A dilute three-dimensional Bose gas with one repulsive step

Spinless bosons fill space, with ħ = mass = 1 and a pair potential v(r) that is 36 up to r = 1 and 0 beyond. We bound the ground-state energy per particle, e, in the thermodynamic limit, at the densities n = 0.00005, n = 0.000002, n = 10⁻⁹ and n = 10⁻¹⁴.

Bounds on e are rounded outwards (lower ones down, upper ones up), and the gaps between them come from the printed numbers. Each k² is rounded down.

Solve ∇²f = vf outwards, with sinh(κr)/r and cosh(κr)/r, κ = √v: κ = 6 gives f′/f = 5.0001 at r = 1. Matching 1 − a/r gives the scattering length a = 5.0001/6.0001 = 0.83334. Energies marked * are in units of the dilute limit, 2πna. The mean field would give e* ≤ 14.400.

Dyson's lemma. If −∇²f + vf = k²f has f > 0 and f′ ≥ 0 up to R, then integrating along rays in the other particles' Voronoi cells gives H ≥ k²X/2, where X counts the particles with a neighbour within R. The others form a packing, so their share is at most √2/(nR³) (Hales), and e ≥ k²(1 − share)/2.

From above, take such an f with f′(b) just above 0, scaled to 1 from b on. Its product over pairs has e = (n/2)∫g(v − ½∇²ln f) (Jackson–Feenberg). The bracket is nonnegative, and as f ≤ 1 the pair distribution obeys g ≤ f²/(1 − h)², with h = n∫(1 − f²). So e ≤ e₂/(1 − h)², where e₂ = (n/2)∫(f′² + vf²).

Quantity | n = 0.00005 | n = 0.000002 | n = 10⁻⁹ | n = 10⁻¹⁴
na³ | 0.0000289 | 1.16×10⁻⁶ | 5.79×10⁻¹⁰ | 5.79×10⁻¹⁵
R | 38 | 120 | 1300 | 70000
k² | 0.0000474 | 0.00000146 | 1.13×10⁻⁹ | 7.28×10⁻¹⁵
packed share | 0.5155 | 0.409 | 0.644 | 0.412
e* ≥ | 0.0438 | 0.0411 | 0.0384 | 0.0408
b | 15 | 40 | 500 | 20000
h | 0.02425 | 0.00678 | 0.000525 | 8.39×10⁻⁶
e₂* | 1.07069 | 1.0255 | 1.0020 | 1.0000
e* ≤ | 1.1246 | 1.0396 | 1.0031 | 1.0001

Cells (Lieb–Yngvason). In Neumann cells of side ℓ, keep a share η of the kinetic energy, with gap Δ = ηπ²/(2ℓ²), and turn the rest into UX, with U = (1 − η)k²/2. In the constant state |0⟩ of p particles, let q be the chance that a pair is within R, and q₀ ≤ 1 its value without walls. Then ⟨X⟩ ≥ x = p(q/q₀)(1 − (1 − q₀)^(p−1)), and counting pairs gives ⟨X²⟩/⟨X⟩ ≤ w = min(p, p(p − 1)q[2 + (p − 2)(4q₀ + (p − 3)q)]/x). Since X ≥ X|0⟩⟨0|X/⟨X⟩, the cell's energy Eₚ is at least the smaller root of E² − (Δ + Uw)E + ΔUx, and E₁ = 0. If Eₚ ≥ μp − c up to a p at which Eₚ ≥ μp, superadditivity extends that to all p, and e ≥ μ − c/(nℓ³). The tables show a few p, and their x, w and Eₚ* use unrounded inputs.

n = 0.00005: ℓ = 35, R = 15, k² = 0.000821 and η = 0.36 give Δ* = 5.54, U* = 1.00 and q = 0.1929. Take μ* = 0.2853.
p | 2 | 4 | 6
x | 0.3857 | 1.635 | 3.035
w | 2.000 | 4.000 | 6.000
Eₚ* | 0.2957 | 1.072 | 1.713
Eₚ* − μ*p | −0.2749 | −0.0692 | 0.0012
The worst of all p ≤ 6 is p = 1, so e* ≥ 0.2853 − 0.2853/2.14375, which certifies 0.152.

n = 0.000002: ℓ = 110, R = 37, k² = 0.0000514 and η = 0.34 give Δ* = 13.2, U* = 1.62 and q = 0.1057. Take μ* = 0.45073.
p | 2 | 3 | 7 | 10
x | 0.2115 | 0.5838 | 3.005 | 5.243
w | 2.000 | 2.866 | 7.000 | 10.00
Eₚ* | 0.27996 | 0.73000 | 2.9846 | 4.5111
Eₚ* − μ*p | −0.6215 | −0.62219 | −0.17051 | 0.0038
The worst of all p ≤ 10 is p = 3, so e* ≥ 0.45073 − 0.62219/2.662, which certifies 0.216.

n = 10⁻⁹: ℓ = 1900, R = 340, k² = 6.38×10⁻⁸ and η = 0.21 give Δ* = 54.8, U* = 4.81 and q = 0.01946. Take μ* = 0.8270.
p | 2 | 3 | 7 | 13 | 19
x | 0.03892 | 0.1154 | 0.7698 | 2.665 | 5.456
w | 2.000 | 2.121 | 3.046 | 5.919 | 10.89
Eₚ* | 0.1597 | 0.4714 | 3.058 | 9.532 | 15.74
Eₚ* − μ*p | −1.4943 | −2.0096 | −2.731 | −1.219 | 0.027
The worst of all p ≤ 19 is p = 7, so e* ≥ 0.8270 − 2.731/6.859, which certifies 0.428.

n = 10⁻¹⁴: ℓ = 140000, R = 12000, k² = 1.44×10⁻¹² and η = 0.081 give Δ* = 389, U* = 12.6 and q = 0.002391. Take μ* = 1.415.
p | 2 | 13 | 27 | 62 | 96
x | 0.004782 | 0.3676 | 1.624 | 8.362 | 19.31
w | 2.000 | 2.414 | 3.822 | 12.00 | 26.98
Eₚ* | 0.05675 | 4.353 | 19.09 | 91.55 | 169.4
Eₚ* − μ*p | −2.77325 | −14.042 | −19.115 | 3.82 | 33.56
The worst of all p ≤ 96 is p = 27, so e* ≥ 1.415 − 19.115/27.44, which certifies 0.718.

Result | n = 0.00005 | n = 0.000002 | n = 10⁻⁹ | n = 10⁻¹⁴
e* ≥, cells reoptimized for Temple's Ux(Δ − Uw)/(Δ − Ux) | 0.127 | 0.185 | 0.401 | 0.714
best gap/upper bound | 86% | 79% | 57% | 28%